Heat-bath dynamics of the 3-state Potts chain

Each site of an infinite chain has one of the colours a, b, c. A configuration's weight has a factor 6 for each pair of equal neighbours and 2 for each a. At rate 1 each site is redrawn given all the others. Bound the generator's gap Δ in equilibrium.

All bounds are rounded outwards (lower ones down, upper ones up). The percentage width comes from the printed bounds.

Minus the generator is H = Σhᵢ, with projectors hᵢ = 1 − (conditional average over site i). In each context, with a dot for that site, the odds of a:b:c are
72:1:1 in a·a
12:6:1 in a·b b·a
12:1:6 in a·c c·a
2:36:1 in b·b
1:3:3 in b·c c·b
2:1:36 in c·c

Path coupling gives Δ ≥ κ if a one-site difference between two copies always heals faster, by κ, than it spreads. The difference heals at rate 1, and spreads at the total variation by which it shifts a neighbour's law. When the site beyond is a, b, c, that is:
difference | either side | worst total
a/b | 240/703, 150/247, 65/133 | 300/247
a/c | 240/703, 65/133, 150/247 | 300/247
b/c | 5/19, 45/91, 45/91 | 90/91
So κ = 1 − 300/247 = −53/247, which fails.

On 2 free sites (in parentheses) between fixed ones, the nonzero blocks of H are
a(aa,ab,ac,ba,bb,bc,ca,cb,cc)a: [[76,−19,−19,−19,0,0,−19,0,0], [−1368,1905,−19,0,−444,0,0,−74,0], [−1368,−19,1905,0,0,−74,0,0,−444], [−1368,0,0,1905,−444,−74,−19,0,0], [0,−888,0,−888,1924,−74,0,−74,0], [0,0,−888,−888,−444,2664,0,0,−444], [−1368,0,0,−19,0,0,1905,−74,−444], [0,−888,0,0,−444,0,−888,2664,−444], [0,0,−888,0,0,−74,−888,−74,1924]]/1406, eigenvalues 0, 463/703, 14/19, 24/19, 943/703, …
a(aa,ab,ac,ba,bb,bc,ca,cb,cc)b (and 3 more with this spectrum): eigenvalues 0, 0.561, 0.672, 1.33, 1.44, …
b(aa,ab,ac,ba,bb,bc,ca,cb,cc)b (and 1 more with this spectrum): characteristic polynomial x(x − 2)⁴(1729x² − 1758x + 429)(1729x² − 5158x + 3829), eigenvalues 0, 0.407, 0.610, 1.39, 1.59, …
b(aa,ab,ac,ba,bb,bc,ca,cb,cc)c (and 1 more with this spectrum): characteristic polynomial x(x − 2)⁴(5187x² − 9929x + 3542)(5187x² − 10819x + 4432), eigenvalues 0, 0.474, 0.560, 1.44, 1.53, …

A short certificate, checked exactly, is M = 0.5{h₁,h₂} + 0.5{h₂,h₃} + {h₁,h₃} + ΣᵢΣ_P aᵢ(P) Pᵢ ≥ 0, where h = ΣP, with one projector P for each context:
context | a₁, a₂, a₃ | 1 − Σa
a·a | 0.45, 0.1, 0.4 | 0.05
a·b, a·c | 0.12, 0.4, 0.43 | 0.05
b·a, c·a | 0.4, 0.42, 0.13 | 0.05
b·b | 0.1, 0.7, 0.15 | 0.05
b·c | 0.22, 0.5, 0.23 | 0.05
c·b | 0.2, 0.5, 0.25 | 0.05
c·c | 0.13, 0.7, 0.12 | 0.05
The anticommutators have total weight 1 at each distance up to 2, as in H², and farther terms commute and have products ≥ 0. So the translates of M add up to at most H² − 0.05H, and Δ ≥ 0.05.

The transfer matrix on a, b, c is [[12,1,1], [2,6,1], [2,1,6]]. From (x − 5)(x² − 19x + 80) = 0 its top eigenvalue is (19 + √41)/2, with left vector (1, 0.1754, 0.1754) and right (1, 0.3508, 0.3508). Unrounded, these give P(aa) = 0.841, P(ab) = 0.0246, P(ac) = 0.0246, P(ba) = 0.0246, P(bb) = 0.0259, P(bc) = 0.00431, P(ca) = 0.0246, P(cb) = 0.00431, P(cc) = 0.0259, which add up to 1 before rounding.

Upper bounds. A test function Σₓe^(ikx)uₓ gives Δ ≤ f/S, its Dirichlet form over its variance, per site. Below, [w] is 1 where the string w occurs and 0 elsewhere. For u = [a] at k = 0, f sums probability × rate × |change|² over one direction of each move that contributes: a(b→a)a 0.011039 × 36/37 × 1; a(b→a)b 0.011616 × 12/19 × 1; a(b→a)c 0.0019361 × 12/19 × 1; a(c→a)a 0.011039 × 36/37 × 1; a(c→a)b 0.0019361 × 12/19 × 1; a(c→a)c 0.011616 × 12/19 × 1; b(b→a)a 0.011616 × 12/19 × 1; b(b→a)b 0.012225 × 2/39 × 1; b(b→a)c 0.0020374 × 1/7 × 1; b(c→a)a 0.0019361 × 12/19 × 1; b(c→a)b 0.00033957 × 2/39 × 1; b(c→a)c 0.0020374 × 1/7 × 1; c(b→a)a 0.0019361 × 12/19 × 1; c(b→a)b 0.0020374 × 1/7 × 1; c(b→a)c 0.00033957 × 2/39 × 1; c(c→a)a 0.011616 × 12/19 × 1; c(c→a)b 0.0020374 × 1/7 × 1; c(c→a)c 0.012225 × 2/39 × 1. S is the Fourier sum of the covariances at all distances, and both come from unrounded values. The best few distinct bounds from each length of string, with k the best multiple of π/2 or π/3 for each u:
u | mean | covariance at distance 0, 1, … | k | S | f | Δ ≤
[a] | 0.890 | 0.0976, 0.0484, 0.0240 | 0 | 0.2895 | 0.05817 | 0.201
[b] | 0.0548 | 0.0518, 0.0229, 0.0102 | 0 | 0.1353 | 0.03405 | 0.252
[a] − [b] | 0.836 | 0.247, 0.120, 0.0582 | 0 | 0.714 | 0.150 | 0.211
[b] − [c] | 0 | 0.110, 0.0431, 0.0170 | 0 | 0.252 | 0.0780 | 0.310
[aa] | 0.841 | 0.134, 0.0871, 0.0432 | 0 | 0.479 | 0.120 | 0.251
[bb] | 0.0259 | 0.0252, 0.0116, 0.00510 | 0 | 0.0670 | 0.0220 | 0.329
[aaa] | 0.795 | 0.163, 0.119, 0.0777 | 0 | 0.710 | 0.214 | 0.302
[bbb] | 0.0122 | 0.0121, 0.00563, 0.00258 | 0 | 0.032643 | 0.012634 | 0.388
Optimizing u on 2, 3, 4, 5 sites (6, 18, 54, 162 parameters, 0.2 s) gives Δ ≤ 0.198, 0.192, 0.189, 0.188 at k = 0.

Lower bounds. Let εₘ be the least nonzero level of m consecutive terms with the worst fixed boundary. Terms more than 1 apart commute, so their products are ≥ 0, and ‖h‖ ≤ 1. Squaring the block and adding its translates, as Knabe did, then gives Δ ≥ (mεₘ − 1)/(m − 1), which no length below makes positive. Gosset and Mozgunov's weights j(m + 1 − j) on the terms give (35/32)(ε₅ − 1/7) at m = 5. More flexibly, a semidefinite program makes Σᵢⱼhᵢhⱼ/(m − |i − j|) − γΣhᵢ/m + Y⊗1 − 1⊗Y ≥ 0 on the block, where Y acts on the excited states of m − 1 terms, within each class of strings that they connect. Over all translates Y cancels and only distant products are missing, so H² ≥ γH and Δ ≥ γ.
m | largest matrix | εₘ ≥ | that boundary | Gosset–Mozgunov | unknowns in Y | γ | seconds
2 | 9 | 0.4067 | b…b | none | 27 | 0.0106 | 0.03
3 | 27 | 0.2355 | b…b | none | 324 | 0.0773 | 0.2
4 | 81 | 0.1742 | b…b | none | 3159 | 0.119 | 6
5 | 243 | 0.1513 | b…b | 0.00923 | – | not run | 0.2

What mattered at m = 3. Each version of that inequality is limited by a worst block state (uncertified), whose products at distance 0, 1, … add up to about the best γ, in units of its energy. With Y = 0 it has 25, 50, 25% of its energy on successive terms (averaged over degenerate states), whereas Y forces equal shares.
version | % of its energy in the leading contexts | products by distance | γ
Y = 0 | b·b: 20, c·c: 20, a·b: 12, a·c: 12, the rest: 35 (100% in all before rounding) | 1.000, −1.149, 0.009 | none
no products beyond distance 1 | b·b: 17, c·c: 17, a·b: 13, a·c: 13, the rest: 40 | 1.0000, −0.9843 | 0.0157
full | a·b: 15, a·c: 15, b·a: 15, c·a: 15, the rest: 39 (100% in all before rounding) | 1.0000, −0.9501, 0.0275 | 0.0773

So 0.119 ≤ Δ ≤ 0.188, a width of 37% of the upper bound.